Bounding H² instead of H: the Majorana–Hubbard model on an open chain of six sites

The γᵢ are Hermitian, with γᵢγⱼ + γⱼγᵢ = 2δᵢⱼ, and act on 8 states, of both fermion parities. A string is a Hermitian product such as iγ₁γ₂, and squares to 1. Enclose the lowest eigenvalue E₀ of
  (a) H = iγ₁γ₂ + iγ₂γ₃ + iγ₃γ₄ + iγ₄γ₅ + iγ₅γ₆ + 3γ₁γ₂γ₃γ₄
  (b) H = iγ₁γ₂ − 2iγ₂γ₃ − 2iγ₃γ₄ − 2iγ₄γ₅ + iγ₅γ₆ − 2γ₂γ₃γ₄γ₅ + 3γ₃γ₄γ₅γ₆

Bounds are rounded outwards (lower ones down, upper ones up). Percentages come from the rounded numbers as printed.

(a) A sum Σ aP of mutually anticommuting strings squares to Σ a², so it is at least −√(Σ a²). Splitting the terms into such groups,
  iγ₂γ₃ + iγ₃γ₄ ≥ −√(1 + 1) = −√2
  3γ₁γ₂γ₃γ₄ + iγ₄γ₅ ≥ −√(9 + 1) = −√10
  iγ₁γ₂ + iγ₅γ₆ ≥ −2 (term by term)
and E₀ ≥ −2 − √2 − √10 ≥ −6.5765.

In H², only commuting pairs leave cross terms:
  2(iγ₁γ₂)(iγ₃γ₄) = −2γ₁γ₂γ₃γ₄
  2(iγ₁γ₂)(iγ₄γ₅) = −2γ₁γ₂γ₄γ₅
  2(iγ₁γ₂)(iγ₅γ₆) = −2γ₁γ₂γ₅γ₆
  2(iγ₁γ₂)(3γ₁γ₂γ₃γ₄) = −6iγ₃γ₄
  2(iγ₂γ₃)(iγ₄γ₅) = −2γ₂γ₃γ₄γ₅
  2(iγ₂γ₃)(iγ₅γ₆) = −2γ₂γ₃γ₅γ₆
  2(iγ₂γ₃)(3γ₁γ₂γ₃γ₄) = −6iγ₁γ₄
  2(iγ₃γ₄)(iγ₅γ₆) = −2γ₃γ₄γ₅γ₆
  2(iγ₃γ₄)(3γ₁γ₂γ₃γ₄) = −6iγ₁γ₂
  2(iγ₅γ₆)(3γ₁γ₂γ₃γ₄) = 6iγ₁γ₂γ₃γ₄γ₅γ₆
So H² = 14 − 2γ₁γ₂γ₃γ₄ − 2γ₁γ₂γ₄γ₅ − 2γ₁γ₂γ₅γ₆ − 6iγ₃γ₄ − 2γ₂γ₃γ₄γ₅ − 2γ₂γ₃γ₅γ₆ − 6iγ₁γ₄ − 2γ₃γ₄γ₅γ₆ − 6iγ₁γ₂ + 6iγ₁γ₂γ₃γ₄γ₅γ₆.

Grouping again,
  −6iγ₁γ₂ − 6iγ₁γ₄ − 2γ₂γ₃γ₄γ₅ ≤ √(36 + 36 + 4) = 2√19
  −6iγ₃γ₄ − 2γ₁γ₂γ₄γ₅ ≤ √(36 + 4) = 2√10
  −2γ₂γ₃γ₅γ₆ − 2γ₃γ₄γ₅γ₆ ≤ √(4 + 4) = 2√2
  −2γ₁γ₂γ₃γ₄ − 2γ₁γ₂γ₅γ₆ + 6iγ₁γ₂γ₃γ₄γ₅γ₆ ≤ 10 (term by term)
Thus H² ≤ 24 + 2√2 + 2√10 + 2√19 and E₀ ≥ −6.4708.

For an upper bound, start from the state with iγ₁γ₂ = iγ₃γ₄ = iγ₅γ₆ = −1. With c = cos θ and s = sin θ, U = exp(iθG/2) has U†PU = cP + i·sPG if P anticommutes with G. Apply U in turn for
  G = iγ₁γ₃, c₁ = 15/17, s₁ = −8/17
  G = iγ₄γ₆, c₂ = 40/41, s₂ = 9/41
Only products of the fixed strings have nonzero means in the starting state, so ⟨iγ₁γ₂⟩ = −c₁ = −15/17, ⟨iγ₂γ₃⟩ = s₁ = −8/17, ⟨iγ₃γ₄⟩ = −c₁c₂ = −600/697, ⟨iγ₄γ₅⟩ = −s₂ = −9/41, ⟨iγ₅γ₆⟩ = ⟨γ₁γ₂γ₃γ₄⟩ = −c₂ = −40/41. This gives ⟨H⟩ = −15/17 − 8/17 − 600/697 − 9/41 − 40/41 + 3·(−40/41) = −4416/697 ≤ −6.3357.

Hence −6.4708 ≤ E₀ ≤ −6.3357, a gap of 2.1% of the trial energy's depth below the spectrum's mean (at 0). Numerically (uncertified) E₀ ≈ −6.3380, so the lower bound has 98% of the slack.

(b) Grouping the terms,
  −2iγ₂γ₃ − 2iγ₃γ₄ ≥ −√(4 + 4) = −2√2
  −2iγ₄γ₅ + iγ₅γ₆ ≥ −√(4 + 1) = −√5
  −2γ₂γ₃γ₄γ₅ + 3γ₃γ₄γ₅γ₆ ≥ −√(4 + 9) = −√13
  iγ₁γ₂ ≥ −1
and E₀ ≥ −1 − 2√2 − √5 − √13 ≥ −9.6701.

The cross terms are
  2(iγ₁γ₂)(−2iγ₃γ₄) = 4γ₁γ₂γ₃γ₄
  2(iγ₁γ₂)(−2iγ₄γ₅) = 4γ₁γ₂γ₄γ₅
  2(iγ₁γ₂)(iγ₅γ₆) = −2γ₁γ₂γ₅γ₆
  2(iγ₁γ₂)(3γ₃γ₄γ₅γ₆) = 6iγ₁γ₂γ₃γ₄γ₅γ₆
  2(−2iγ₂γ₃)(−2iγ₄γ₅) = −8γ₂γ₃γ₄γ₅
  2(−2iγ₂γ₃)(iγ₅γ₆) = 4γ₂γ₃γ₅γ₆
  2(−2iγ₂γ₃)(−2γ₂γ₃γ₄γ₅) = −8iγ₄γ₅
  2(−2iγ₃γ₄)(iγ₅γ₆) = 4γ₃γ₄γ₅γ₆
  2(−2iγ₃γ₄)(−2γ₂γ₃γ₄γ₅) = −8iγ₂γ₅
  2(−2iγ₃γ₄)(3γ₃γ₄γ₅γ₆) = 12iγ₅γ₆
  2(−2iγ₄γ₅)(−2γ₂γ₃γ₄γ₅) = −8iγ₂γ₃
  2(−2iγ₄γ₅)(3γ₃γ₄γ₅γ₆) = 12iγ₃γ₆
  2(iγ₅γ₆)(3γ₃γ₄γ₅γ₆) = −6iγ₃γ₄
So H² = 27 + 4γ₁γ₂γ₃γ₄ + 4γ₁γ₂γ₄γ₅ − 2γ₁γ₂γ₅γ₆ + 6iγ₁γ₂γ₃γ₄γ₅γ₆ − 8γ₂γ₃γ₄γ₅ + 4γ₂γ₃γ₅γ₆ − 8iγ₄γ₅ + 4γ₃γ₄γ₅γ₆ − 8iγ₂γ₅ + 12iγ₅γ₆ − 8iγ₂γ₃ + 12iγ₃γ₆ − 6iγ₃γ₄. Shifting H cancels γ₂γ₃γ₄γ₅, iγ₄γ₅ and iγ₂γ₃: (H − 2)² = 31 + 4γ₁γ₂γ₃γ₄ + 4γ₁γ₂γ₄γ₅ − 2γ₁γ₂γ₅γ₆ + 6iγ₁γ₂γ₃γ₄γ₅γ₆ − 4iγ₁γ₂ + 4γ₂γ₃γ₅γ₆ − 8γ₃γ₄γ₅γ₆ − 8iγ₂γ₅ + 8iγ₅γ₆ + 2iγ₃γ₄ + 12iγ₃γ₆.

Grouping again,
  −4iγ₁γ₂ + 4γ₂γ₃γ₅γ₆ ≤ √(16 + 16) = 4√2
  4γ₁γ₂γ₃γ₄ + 4γ₁γ₂γ₄γ₅ ≤ √(16 + 16) = 4√2
  −8iγ₂γ₅ − 8γ₃γ₄γ₅γ₆ ≤ √(64 + 64) = 8√2
  12iγ₃γ₆ + 8iγ₅γ₆ ≤ √(144 + 64) = 4√13
  2iγ₃γ₄ − 2γ₁γ₂γ₅γ₆ + 6iγ₁γ₂γ₃γ₄γ₅γ₆ ≤ 10 (term by term)
Thus (H − 2)² ≤ 41 + 16√2 + 4√13 and E₀ ≥ −6.8346.

For an upper bound, start from the state with iγ₁γ₂ = −1, iγ₃γ₄ = iγ₅γ₆ = 1. Apply U in turn for
  G = iγ₃γ₅, c₁ = 3/5, s₁ = −4/5
  G = iγ₂γ₄, c₂ = 40/41, s₂ = 9/41
Then ⟨iγ₁γ₂⟩ = ⟨γ₃γ₄γ₅γ₆⟩ = −c₂ = −40/41, ⟨iγ₂γ₃⟩ = c₁s₂ = 27/205, ⟨iγ₃γ₄⟩ = c₁c₂ = 24/41, ⟨iγ₄γ₅⟩ = −s₁c₂ = 32/41, ⟨iγ₅γ₆⟩ = c₁ = 3/5, ⟨γ₂γ₃γ₄γ₅⟩ = 0. This gives ⟨H⟩ = −40/41 − 2·(27/205) − 2·(24/41) − 2·(32/41) + 3/5 + 3·(−40/41) = −1291/205 ≤ −6.2975.

Hence −6.8346 ≤ E₀ ≤ −6.2975, a gap of 8.5% of the trial energy's depth below the spectrum's mean (at 0). Numerically E₀ ≈ −6.3423, so the lower bound has 92% of the slack.